A Lovász matrix for six Pauli strings on four qubits

Each site has a spin ½ with Pauli matrices X, Y, Z, and a string is a product of these. Enclose the lowest eigenvalue E₀ of
  (a) H = −4Z₄ − 2Z₁Z₂ − 2X₁Z₄ + 2X₂Z₄ + 4X₃X₄ − 3X₁Z₂X₄
  (b) H = 3Z₄ − 2Z₁Z₂ + 2X₁Z₄ + 3X₂Z₄ + X₃X₄ − 2X₁Z₂X₄

Bounds are rounded outwards (lower ones down, upper ones up). Percentages come from the rounded numbers as printed.

(a) These terms anticommute:
  Z₄ with X₃X₄, X₁Z₂X₄
  Z₁Z₂ with X₁Z₄, X₂Z₄, X₁Z₂X₄
  X₁Z₄ with X₃X₄, X₁Z₂X₄
  X₂Z₄ with X₃X₄
On any set of mutually anticommuting strings P, Σ⟨P⟩² ≤ 1, because the operator Σ⟨P⟩P has the mean Σ⟨P⟩² and squares to that same number. These inequalities can be added with weights. The weighted sets
  1 × {Z₄, X₁Z₂X₄}
  3 × {Z₄, X₃X₄}
  3 × {Z₁Z₂, X₁Z₄, X₁Z₂X₄}
  2 × {X₂Z₄, X₃X₄}
add up to 4⟨Z₄⟩² + 3⟨Z₁Z₂⟩² + 3⟨X₁Z₄⟩² + 2⟨X₂Z₄⟩² + 5⟨X₃X₄⟩² + 4⟨X₁Z₂X₄⟩² ≤ 9. By Cauchy–Schwarz, with each squared coupling divided by its coefficient in that sum,
  ⟨H⟩² ≤ 9·(16/4 + 4/3 + 4/3 + 4/2 + 16/5 + 9/4) = 2541/20,
so E₀ ≥ −11.2717.

The strings X₃X₄, Z₄, X₁Z₂X₄, Z₁Z₂, X₂Z₄ form an odd cycle in which only neighbours anticommute, so such sets need not be optimal. Write H = Σ hₖPₖ, in the order of H's terms. For a real symmetric N ⪰ 0, the operator Σ NₖₗPₖPₗ is a sum of squares, and the entries of anticommuting pairs drop out of it. With Nₖₗ = −3hₖhₗ for commuting pairs, take N =
  [51, −24, −24, 24, −25, −17]
  [−24, 17, 22, 0, 24, 20]
  [−24, 22, 33, 12, 36, 32]
  [24, 0, 12, 37, 15, 18]
  [−25, 24, 36, 15, 41, 36]
  [−17, 20, 32, 18, 36, 33]
It is positive semidefinite, since
  xᵀNx = (1/17)(−24x₁ + 17x₂ + 22x₃ + 24x₅ + 20x₆)² + (1/37)(24x₁ + 12x₃ + 37x₄ + 15x₅ + 18x₆)² + (1/252229)(−456x₁ + 401x₃ + 48x₅ + 176x₆)² + (1/95037)(−49x₁ + 174x₅ + 237x₆)² + (1/4424)(−53x₁ + 56x₅)² + (11/168)x₁².
All cross terms cancel in 3H² + Σ NₖₗPₖPₗ = 3·53 + 212. So H² ≤ 371/3 and E₀ ≥ −11.1206.

For an upper bound, take these blocks side by side (unnormalized, with Z = 1 on ↑):
  4|↑↑↑⟩ − |↑↑↓⟩ − 5|↑↓↑⟩ + 2|↑↓↓⟩ + 2|↓↑↑⟩ + |↓↑↓⟩ − 7|↓↓↑⟩ + 3|↓↓↓⟩ on sites 1, 2 and 4, with ⟨X₄⟩ = −66/109, ⟨Z₄⟩ = 79/109, ⟨X₁Z₄⟩ = 76/109, ⟨Z₁Z₂⟩ = 41/109, ⟨X₂Z₄⟩ = −70/109, ⟨X₁Z₂X₄⟩ = 62/109
  |↑⟩ + |↓⟩ on site 3, with ⟨X₃⟩ = 1
A term's mean is the product of its parts' means in the blocks. This gives ⟨H⟩ = −4·(79/109) − 2·(41/109) − 2·(76/109) + 2·(−70/109) + 4·(−66/109) − 3·(62/109) = −1140/109 ≤ −10.4587.

Hence −11.1206 ≤ E₀ ≤ −10.4587, a gap of 6.3% of the trial energy's depth below the spectrum's mean (at 0). Numerically (uncertified) E₀ ≈ −10.5059, so the lower bound has 93% of the slack.

(b) The weighted sets
  2 × {Z₄, X₁Z₂X₄}
  1 × {Z₄, X₃X₄}
  2 × {Z₁Z₂, X₁Z₄, X₁Z₂X₄}
  2 × {Z₁Z₂, X₂Z₄}
  1 × {X₂Z₄, X₃X₄}
add up to 3⟨Z₄⟩² + 4⟨Z₁Z₂⟩² + 2⟨X₁Z₄⟩² + 3⟨X₂Z₄⟩² + 2⟨X₃X₄⟩² + 4⟨X₁Z₂X₄⟩² ≤ 8. By Cauchy–Schwarz,
  ⟨H⟩² ≤ 8·(9/3 + 4/4 + 4/2 + 9/3 + 1/2 + 4/4) = 84,
so E₀ ≥ −2√21 ≥ −9.1652.

With Nₖₗ = −3hₖhₗ for commuting pairs, take N =
  [47, 18, −18, −27, 8, −4]
  [18, 9, −13, −4, 6, 2]
  [−18, −13, 33, −18, −15, −13]
  [−27, −4, −18, 47, 8, 18]
  [8, 6, −15, 8, 7, 6]
  [−4, 2, −13, 18, 6, 9]
It is positive semidefinite, since
  xᵀNx = (1/7)(8x₁ + 6x₂ − 15x₃ + 8x₄ + 7x₅ + 6x₆)² + (1/42)(−6x₁ − x₂ + 6x₃ − 6x₄ − x₆)² + (1/138)(66x₁ + 23x₂ − 66x₄ − 19x₆)² + (4/161)(−11x₁ + 11x₄ + 7x₆)² + (17/7)(x₁ − x₄)².
All cross terms cancel in 3H² + Σ NₖₗPₖPₗ = 3·31 + 152. So H² ≤ 245/3 and E₀ ≥ −7√15/3 ≥ −9.0370.

For an upper bound, take these blocks side by side:
  6|↑↑↓⟩ − |↑↓↑⟩ + 5|↑↓↓⟩ + |↓↑↑⟩ + 4|↓↑↓⟩ − 2|↓↓↑⟩ + 7|↓↓↓⟩ on sites 1, 2 and 4, with ⟨X₄⟩ = −5/22, ⟨Z₄⟩ = ⟨X₂Z₄⟩ = −10/11, ⟨X₁Z₄⟩ = −19/22, ⟨Z₁Z₂⟩ = ⟨X₁Z₂X₄⟩ = 23/66
  |↑⟩ + |↓⟩ on site 3, with ⟨X₃⟩ = 1
This gives ⟨H⟩ = 3·(−10/11) − 2·(23/66) + 2·(−19/22) + 3·(−10/11) − 5/22 − 2·(23/66) = −581/66 ≤ −8.8030.

Hence −9.0370 ≤ E₀ ≤ −8.8030, a gap of 2.7% of the trial energy's depth below the spectrum's mean (at 0). Numerically E₀ ≈ −8.8277, so the lower bound has 89% of the slack.